Weighted clusters for the spin-1/2 ring-exchange model on the bilayer dice lattice, J = (1, 1, 1), K = −0.2

Spins 1/2 sit on the infinite bilayer dice lattice. Its 2D cell has six sites (A1, A2, B1 to B4), and B2(1,0) is B2 shifted by (1,0) cells. Each cell's 15 bonds form three symmetry classes:
class 1, J₁ = 1: A1–B2, A1–B2(1,0), A1–B2(0,1), A1–B3, A1–B3(−1,0), A1–B3(0,−1), A2–B1, A2–B1(1,0), A2–B1(0,1), A2–B4, A2–B4(−1,0), A2–B4(0,−1) (in a layer, making separate nets)
class 2, J₂ = 1: B1–B2, B3–B4 (rungs, making dimers)
class 3, J₃ = 1: A1–A2 (rungs, making dimers)
H = Σ J Sᵢ·Sⱼ + K Σ R counts each bond once, with K = −0.2 and ħ = 1. Each cell has a term R on the rings A1–B2(0,1)–A1(0,1)–B3, A1–B2(1,0)–A1(1,−1)–B3(0,−1), A1–B2(1,0)–A1(1,0)–B3, A2–B1(0,1)–A2(0,1)–B4, A2–B1(1,0)–A2(1,−1)–B4(0,−1) and A2–B1(1,0)–A2(1,0)–B4. It is the cyclic permutation of the four spins plus its inverse. Bound the ground-state energy per site, e.

Bounds are rounded outwards (lower ones down, upper ones up). Unless stated otherwise, gaps and percentages come from the printed numbers.

Let c₁, c₂, c₃ be the means of ⟨S·S⟩ over each class and r that of ⟨R⟩ over the rings. Then e = 2c₁ + (1/3)c₂ + (1/6)c₃ − 0.2 r. One bond has S·S = −3/4, 1/4 at total spin 0, 1, with levels −0.75, 0.25. R lies between −2 and 2. Term by term, e ≥ −(5/2) × 0.75 − 0.4 = −2.2750.

Any state bounds e from above. These repeat a unit along the given cell vectors, perhaps with commuting or disjoint gates on top, so that interval arithmetic can evaluate them on the infinite lattice.
optimized unit | repeated by | e ≤
six unentangled spins | (1,0) (0,1) | −0.625 + 10⁻⁶
one 16-site and one 2-site cluster | (1,1) (1,−2) | −0.7398
one 16-site and one 8-site cluster joined by six 4-site gates | (2,−2) (1,1) | −0.7840

For Anderson's cluster bound, spread one cell's total couplings, 12 for c₁, 2 for c₂, 1 for c₃ and −1.2 for r, over the matching terms in a cluster, to make an operator W. Averaged over its symmetry copies, ⟨W⟩ = 6e in the ground state, so e ≥ λ/6 for its lowest eigenvalue λ. The weights can be tuned, and other terms added with weights that cancel over equivalent places, since neither changes that average. These are five of 38 clusters tried with tuned weights, each the best trade-off of bound and simplicity in its size range, except IV, picked as a weaker contrast:
I, a class-1 bond with seven of its nine neighbours: A1, B2, A2, B1, B3, B3(−1,0), B3(0,−1), A1(−1,0), A1(0,−1)
II, a class-1 bond with its nine neighbours: A1, B2, A2, B1, B3, B3(−1,0), B3(0,−1), A1(−1,0), A1(0,−1), B2(1,0), B2(0,1)
III, a class-1 bond with its nine neighbours and two further sites: A1, B2, A2, B1, B3, B3(−1,0), B3(0,−1), A1(−1,0), A1(0,−1), B2(1,0), B2(0,1), A1(1,−1), A1(−1,1)
IV, B1 with three of its four neighbours and nine further sites: B1, A2, A2(−1,0), A2(0,−1), B4(−1,0), B4(0,−1), B4(−1,−1), A1, A1(−1,0), A1(0,−1), B3(−1,0), B3(0,−1), B3(−1,−1)
V, a class-1 bond with its nine neighbours and three further sites: A1, B2, A2, B1, B3, B3(−1,0), B3(0,−1), A1(−1,0), A1(0,−1), B3(−1,−1), B2(1,0), B2(0,1), A1(1,−1), A1(−1,1)

The table has certified lower bounds on e, with the number of free weights in brackets. The gap is from a row's best bound to the best trial state's energy, relative to 0.7340, that state's depth below the infinite-temperature energy −0.05.
cluster | sites | bonds by class | equal weights | tuned weights | added pair terms | added four-site terms | gap | seconds
I | 9 | 9+1+1 | −1.2179 | −1.0209 (5) | −1.0100 (11) | −0.9997 (39) | 29% | 0.5
II | 11 | 11+1+1 | −1.1042 | −0.9385 (6) | −0.9026 (20) | not run | 16% | 0.4
III | 13 | 15+1+1 | −1.0829 | −0.9151 (9) | −0.8861 (30) | not run | 14% | 3
IV | 13 | 15+3+3 | −1.1346 | −1.1163 (2) | −1.0810 (8) | −1.0672 (138) | 39% | 35
V | 14 | 17+1+1 | −1.0677 | −0.9104 (11) | −0.8764 (38) | not run | 13% | 6
On V, tuned weights close 55% of the gap from −1.0677 and added pair terms 12%. The 11 sites of II beat the 13 of IV by 0.1646.

Number the sites of V from 1 to 14. Each row's terms share its weight evenly.
for | terms | equal weight | mean in a ground state of that W | tuned weight
c₁ | 1–2 | 12/17 | −0.219 | 2.78
c₁ | 1–5 | 12/17 | −0.205 | 1.93
c₁ | 1–6, 1–7 | 24/17 | −0.322 | 2.96
c₁ | 1–11, 1–12 | 24/17 | −0.270 | 3.47
c₁ | 2–8, 2–9 | 24/17 | −0.335 | 1.4
c₁ | 3–4 | 12/17 | −0.471 | 0.17
c₁ | 6–8, 7–9 | 24/17 | −0.292 | −0.33
c₁ | 6–14, 7–13 | 24/17 | −0.413 | −0.17
c₁ | 8–10, 9–10 | 24/17 | −0.463 | −0.05
c₁ | 11–13, 12–14 | 24/17 | −0.561 | −0.16
c₂ | 2–4 | 2 | −0.447 | 2
c₃ | 1–3 | 1 | −0.272 | 1
r | 8–2–1–6, 9–2–1–7 | −0.48 | 0.426 | −0.63
r | 1–11–13–7, 14–12–1–6 | −0.48 | 0.869 | −0.45
r | 8–2–9–10 | −0.24 | 0.980 | −0.12
Equal weights let c₁ be −0.561 on 11–13 but −0.205 on the equivalent 1–5. Tuning gives these two terms the weights −0.080 and 1.9, and both means become −0.310 in a mixture of the tuned W's lowest states. For total Sᶻ = 0, 1, 2, 3, 4, W's lowest levels are −5.4632, −5.4632, −5.4632, −5.4141, −5.2575, and no other sector goes below the least of them. With these rounded weights, interval Cholesky factorization proves W ≥ −5.4632, so e ≥ −0.9106. The table's −0.9104 comes from a separate certificate, with the weights tuned to seven decimals.

That optimum still tells apart operators that the lattice makes equivalent. Added terms equalize the sets (a), (b) and (c) in turn, each the best of up to four tried, using eleven of the 27 further free weights.
set | added terms | mean just before its turn | weight
(a) | S·S on 2–6, 2–7 | 0.186 | −1.38
(a) | S·S on 2–10 | 0.157 | −0.87
(a) | S·S on 5–11, 5–12 | 0.243 | 0.91
(a) | S·S on 6–12, 7–11 | 0.245 | 1.34
(b) | S·S on 1–10 | −0.177 | 0.23
(b) | S·S on 2–13, 2–14 | −0.164 | 0.08
(b) | S·S on 5–13, 5–14 | −0.218 | 0.06
(b) | S·S on 6–9, 7–8 | −0.286 | −0.13
(b) | S·S on 8–12, 9–11 | −0.253 | −0.24
(c) | S·S on 2–11, 2–12 | 0.187 | −1.19
(c) | S·S on 5–6, 5–7 | 0.226 | 0.7
(c) | S·S on 6–7 | 0.216 | −0.01
(c) | S·S on 6–10, 7–10 | 0.223 | 0.35
(c) | S·S on 11–12 | 0.230 | 0.15
The 15 earlier weights are now 2.53, 2.16, 3.21, 3.8, 1.35, 0.2, −0.53, −0.2, −0.31, −0.21, 2, 1, −0.66, −0.42, −0.12. With this rounding, W ≥ −5.3046, so e ≥ −0.8841, a gain of 0.0265. With unrounded weights, the three steps bring 68%, 15% and 17% of the gain. The table's −0.8764 comes from a separate certificate, with all 38 free weights tuned to seven decimals.

The best lower bound is the table's entry for V with added pair terms, whose certificate isn't printed. So −0.8764 ≤ e ≤ −0.7840, which is 0.1590 to 0.2514 below the unentangled state's −0.625. Diagonalizing 18 sites with periods (1,1) (1,−2) gives an uncertified −0.8600.
uncertified mean | optimum of cluster V | best trial state | difference × coefficient in e
c₁ | −0.3041 | −0.2968 | 0.0146
c₂ | −0.4380 | −0.3376 | 0.0335
c₃ | −0.2247 | −0.2439 | −0.0032
r | 0.4235 | 0.1859 | 0.0475
The last column adds up to 0.0924, which is cluster V's gap.

Retuning cluster III, without added terms, at other values of K gives these bounds, beside its uncertified means:
K | e ≥ | c₁ | c₂ | c₃ | r
−0.8 | −1.4242 | −0.17 | −0.39 | −0.16 | 1.17
−0.6 | −1.2058 | −0.22 | −0.45 | −0.16 | 0.99
−0.4 | −1.0354 | −0.28 | −0.49 | −0.19 | 0.72
0 | −0.8517 | −0.32 | −0.49 | −0.28 | 0.13
0.2 | −0.8789 | −0.29 | −0.50 | −0.29 | −0.43
0.6 | −1.2364 | −0.17 | −0.41 | −0.13 | −1.24
Used as a trial state at another K, the original ground state has energy e + (r)(K + 0.2), which can't be below that row's bound. Since e ≤ −0.7840, K = 0.2 gives r ≥ (−0.8789 + 0.7840)/0.4 ≥ −0.238 and K = −0.6 gives r ≤ (−1.2058 + 0.7840)/(−0.4) ≤ 1.055.